Delsarte–Yudin bounds for 100 particles on the sphere S² with the dome-shaped repulsion max(0, 1 − (r/0.8)²)²

N = 100 classical particles lie on the unit sphere in ℝ³, and r is the chord between two. The energy E sums max(0, 1 − (r/0.8)²)² over all 4950 pairs, and E₀ is its minimum. Particles may coincide.

Bounds are rounded outwards (lower ones down, upper ones up). Gaps and the slack on the trial come from the printed bounds, and shares of the slack are rounded so that they add up.

Write max(0, 1 − (r/0.8)²)² as f(t), with t = x·y = 1 − r²/2. The zonal polynomials of S² are P₁ = t, P₂ = (3t² − 1)/2, P₃ = (5t³ − 3t)/2, P₄ = (35t⁴ − 30t² + 3)/8, P₅ = (63t⁵ − 70t³ + 15t)/8, … By the addition theorem, each structure factor S_k = 1 + (1/50) Σ_pairs P_k(t) is a sum of squares. For h = Σ c_k P_k,
E = 5000 c₀ − 50 h(1) + Σ_pairs (f − h) + 50 Σ_(k≥1) c_k S_k,
so E₀ ≥ 5000 c₀ − 50 h(1) if h ≤ f and c₁, c₂, … ≥ 0. Numerically f = 0.0533 + 0.147 P₁ + 0.207 P₂ + 0.221 P₃ + 0.193 P₄ + 0.137 P₅ + 0.0729 P₆ + 0.0181 P₇ − 0.0156 P₈ − 0.0264 P₉ − 0.0201 P₁₀ + … The negative P₈ term rules out h = f.

Linear programs find h, and interval arithmetic proves h ≤ f. The dual optimum (uncertified) gives a particle w partners at each contact point t, and its first negative S_k shows the least degree worth trying next. Up to degree 4 nothing beats h = 0 noticeably.
degree | t (w) with w ≥ 0.01 | f(t) | lower bound | next S_k ≤ −0.002 (k ≤ 30) | seconds
5 | −0.777 (27.5), −0.011 (44), 0.755 (27.6) | 0, 0, 0.055 | 76 | S₆ = −30 | 0.04
7 | −0.886 (14.4), −0.446 (28.1), 0.168 (31.2), 0.721 (22.3), 1 (3) | 0, 0, 0, 0.016, 1 | 167.8 | S₈ = −0.084 | 0.05
9 | −0.886 (14.4), −0.446 (28.1), 0.167 (31.2), 0.72 (22.3), 1 (3) | 0, 0, 0, 0.016, 1 | 167.8 | S₁₁ = −9.8 | 0.05
12 | −0.896 (13.1), −0.504 (23.8), −0.16 (9.7), 0.194 (27.3), 0.72 (22.1), 1 (3) | 0, 0, 0, 0, 0.016, 1 | 169.45 | S₁₃ = −7.5 | 0.04
16 | −0.909 (11.3), …, 0.046 (17.6), 0.254 (15.9), 0.718 (22), 1 (3.1) | 0, …, 0, 0, 0.014, 1 | 170.76 | S₂₀ = −0.72 | 0.05
30 | −0.91 (10.9), …, 0.126 (3), 0.259 (14.7), 0.718 (22), 1 (3.1) | 0, …, 0, 0, 0.014, 1 | 170.81 | – | 0.1

The best of 300 descents puts the particles on 24 sites, to within r = 0.02: 4 sites holding 5 and 20 sites holding 4. Between sites t runs from −0.964 to 0.738. Its S_k start 0.049, 0.022, 0.019, 0.14, 0.015, 0.19, 0.12, 8.8, 19, 3.3. Its verified energy gives 170.81 ≤ E₀ ≤ 178.00. Random positions average 264.00, so the correlation energy (the amount that the upper bound saves) is 86.00. Relative to the correlation energy, the gap is 119% at degree 5, 12% at 7, 12% at 9, 9.9% at 12, 8.4% at 16 and 8.4% at 30.

A short certificate is exactly
h = 0.04384 + 0.1274 P₁ + 0.1854 P₂ + 0.211 P₃ + 0.1889 P₄ + 0.1376 P₅ + 0.0728 P₆ + 0.027 P₇ + 0.0044 P₁₁ + 0.0016 P₁₂,
with h ≤ f proved on 19 subintervals. It has h(1) = 0.99994 against f(1) = 1, so E₀ ≥ 169.20. Its slack on the trial is 8.80. From unrounded values, the S_k supply 35.7% of that, including S₁ (3.5%), S₂ (2.3%), S₃ (2.3%), S₄ (14.8%) and S₆ (7.9%). The table shares out the rest, assigning the trial's pairs to the nearest local minimum of f − h.
t | P₁, P₂, P₃, P₄, P₅, P₆, P₇, P₁₁, P₁₂ | f | h | pairs | share of slack
−0.896 | −0.896, 0.704, −0.454, 0.184, 0.066, −0.263, 0.38, 0.08, 0.078 | 0 | −0.00006 | 624 | 12.0%
−0.507 | −0.507, −0.114, 0.435, −0.3, −0.074, 0.319, −0.237, −0.041, 0.227 | 0 | −0.00009 | 1040 | 3.8%
−0.159 | −0.159, −0.462, 0.228, 0.283, −0.264, −0.159, 0.273, 0.228, −0.094 | 0 | −0.00006 | 417 | 1.3%
0.195 | 0.195, −0.443, −0.274, 0.239, 0.303, −0.091, −0.293, −0.183, −0.176 | 0 | −0.00005 | 1505 | 11.7%
0.72 | 0.72, 0.278, −0.147, −0.393, −0.392, −0.19, 0.082, −0.048, −0.218 | 0.01563 | 0.01562 | 1204 | 35.4%
1 | 1, 1, 1, 1, 1, 1, 1, 1, 1 | 1.00000 | 0.99994 | 160 | 0.1%

The same h gives E₀ ≥ 0.02192N² − 0.49997N for every N.
N | lower | trial's sites × occupancy | upper
98 | 161.52 | 3×5 + 20×4 + 1×3 | 170.25
99 | 165.34 | 3×5 + 21×4 | 173.74
100 | 169.20 | 4×5 + 20×4 | 178.00
101 | 173.10 | 5×5 + 19×4 | 182.43
102 | 177.05 | 6×5 + 18×4 | 186.70

Must particles come close? If all pairs have r ≥ r₀, h ≤ f is only needed there, and degree 30 gives E ≥ 170.93 for r₀ = 0.02, E ≥ 171.59 for r₀ = 0.05 and E ≥ 178.63 for r₀ = 0.1. The last exceeds the upper bound, so every ground state has a pair with r < 0.1.